The best order of 8 unequal parallel dipoles on a ring

8 classical particles move on a circle of radius 1: 1 of kind A (moment q = 1), 4 of kind B (moment q = 3), 1 of kind C (moment q = 4), 1 of kind D (moment q = 6) and 1 of kind E (moment q = 9). A pair at chord distance r adds qq′/r³. Find the order in the ground state, and enclose its energy E₀.

Bounds, including the cost of other orders, are rounded outwards (lower ones down, upper ones up), and the closest rival's energy down and its slack up. Percentages come from the printed bounds.

Clusters first. Each pair is best off diametrically opposite, which gives AB 4 × 0.375, AC 1 × 0.5, AD 1 × 0.75, AE 1 × 1.125, BB 6 × 1.125, BC 4 × 1.5, BD 4 × 2.25, BE 4 × 3.375, CD 1 × 3, CE 1 × 4.5, DE 1 × 6.75. So E₀ ≥ 53.375. The sum of a triple's three such pair energies has the minimum (certified as below) ABB 2.720 (×6), ABC 3.387 (×4), ABD 4.675 (×4), ABE 6.537 (×4), ACD 5.805 (×1), ACE 8.111 (×1), ADE 11.163 (×1), BBB 5.196 (×4), BBC 6.327 (×6), BBD 8.485 (×6), BBE 11.570 (×6), BCD 10.221 (×4), BCE 13.866 (×4), BDE 18.242 (×4), CDE 21.446 (×1). Each pair lies in 6 triples, and dividing the total by 6 gives E₀ ≥ 78.27. The 70 clusters of 4, divided by 15, give 108.56. The 56 clusters of 5, divided by 20, give 144.97.

In a fixed cyclic order a pair's angle θ stays between 0 and 2π, and with r = 2 sin(θ/2) its energy has a second derivative of at least (3/32)qq′. Under shifts δ with Σqδ = 0, the pairs' Taylor terms ½ × (3/32)qq′(δ − δ′)² add up to (3/2)Σqδ², as Σq = 32. So trial angles with net torques G (per radian) bound their whole order by E ≥ E_trial − Σ (1/6)G²/q. Take ADBBCBBE at 0, 40.09, 89.15, 130.77, 175.1, 219.49, 261.3, 315.69 degrees. For each later particle, a row gives the distance, the pair energy and the torque on that particle, each calculated from the angles.
A₁ | 0.686, 18.62508, 76.5708 | 1.404, 1.08471, 1.6514 | 1.818, 0.49907, 0.343 | 1.998, 0.50137, 0.0322 | 1.882, 0.44976, −0.2422 | 1.517, 0.85865, −1.1059 | 0.754, 20.97666, −77.276
D₂ | 0.83, 31.44168, 103.3453 | 1.423, 6.25233, 9.2678 | 1.848, 3.80389, 2.3629 | 2, 2.25009, 0.0177 | 1.872, 2.74356, −1.5473 | 1.343, 22.2709, −36.8421
B₃ | 0.711, 25.0886, 99.0173 | 1.363, 4.73534, 7.6237 | 1.815, 1.50498, 1.0445 | 1.995, 1.13295, 0.1166 | 1.837, 4.3533, −2.8082
B₄ | 0.755, 27.93294, 102.8509 | 1.398, 3.29166, 5.049 | 1.817, 1.50152, 1.0376 | 1.998, 3.38435, −0.2181
C₅ | 0.756, 27.82553, 102.3021 | 1.367, 4.70226, 7.5374 | 1.883, 5.39303, 2.8973
B₆ | 0.714, 24.7632, 97.2471 | 1.489, 8.18483, 11.0157
B₇ | 0.914, 35.35634, 103.2161
particle | G | slack
A₁ | 0.0267 | 0.00012
D₂ | −0.0335 | 3.1×10⁻⁵
B₃ | 0.0028 | 4.4×10⁻⁷
B₄ | −0.0913 | 0.00046
C₅ | 0.1329 | 0.00074
B₆ | −0.0917 | 0.00047
B₇ | 0.0694 | 0.00027
E₈ | −0.0153 | 4.3×10⁻⁶
The rows' pair energies sum to 42.9953 + 68.76245 + 36.81517 + 36.11047 + 37.92082 + 32.94803 + 35.35634. The minimum for ADBBCBBE is therefore in [290.9064, 290.9086].

trial for ADBBCBBE | lower | upper | gap/E₀
equal spacing | −1705 | 304 | 691%
equilibrium rounded to 5° | 155 | 292 | 47%
equilibrium rounded to 1° | 283.4 | 291.0 | 2.6%
equilibrium rounded to 0.1° | 290.71 | 290.91 | 0.069%
Measured from the final upper bound, the cluster bounds leave 82%, 73%, 63% and 50%.

The closest rival, ADBCBBBE, taken at 0, 40.09, 89.26, 133.82, 178.15, 219.61, 261.33, 315.69, has the torques −0.008, 0.074, −0.064, 0.069, −0.008, −0.117, 0.14, −0.087, so it can't go below its energy less its slack, 290.9760 − 0.0026 = 290.9734. Certifying all 105 orders (up to rotation and reflection) at their equilibria, in interval arithmetic, took 0.2 s. The table has the lowest 14 and the highest two.
rank | order | spacings, each to the nearest degree | E, at least
1 | ADBBCBBE | 40, 49, 42, 44, 44, 42, 54, 44 | 290.90857
2 | ADBCBBBE | 40, 49, 45, 44, 41, 42, 54, 44 | 290.9760
3 | ACBDBBBE | 36, 45, 49, 49, 42, 42, 54, 44 | 291.035
4 | ACBBDBBE | 36, 44, 42, 49, 49, 42, 54, 44 | 291.055
5 | ADBBBCBE | 40, 49, 42, 41, 44, 45, 55, 44 | 291.093
6 | ABDBCBBE | 33, 49, 49, 45, 44, 42, 54, 43 | 291.329
7 | ABCBDBBE | 33, 44, 45, 49, 49, 42, 54, 43 | 291.359
8 | ABDBBCBE | 33, 49, 49, 42, 44, 45, 54, 43 | 291.422
9 | ABBDBCBE | 33, 42, 49, 49, 45, 45, 54, 43 | 291.448
10 | ACBBBDBE | 36, 44, 41, 42, 49, 50, 55, 44 | 291.629
11 | ADCBBBBE | 40, 52, 44, 41, 41, 42, 54, 44 | 291.672
12 | ACDBBBBE | 36, 52, 49, 42, 41, 42, 54, 44 | 291.785
13 | ABCBBDBE | 33, 44, 44, 42, 49, 50, 55, 43 | 291.840
14 | ABCDBBBE | 33, 44, 52, 49, 42, 42, 54, 43 | 291.902
104 | ABBBDECB | 32, 41, 41, 49, 63, 58, 44, 32 | 299.39
105 | ABBCEDBB | 32, 41, 44, 58, 63, 49, 41, 32 | 299.49
The first equilibrium's energy is at most 290.90858. So 290.90857 ≤ E₀ ≤ 290.90858, and the ground state is ADBBCBBE. Any inequivalent order costs at least 0.067 more, about 0.023% of E₀.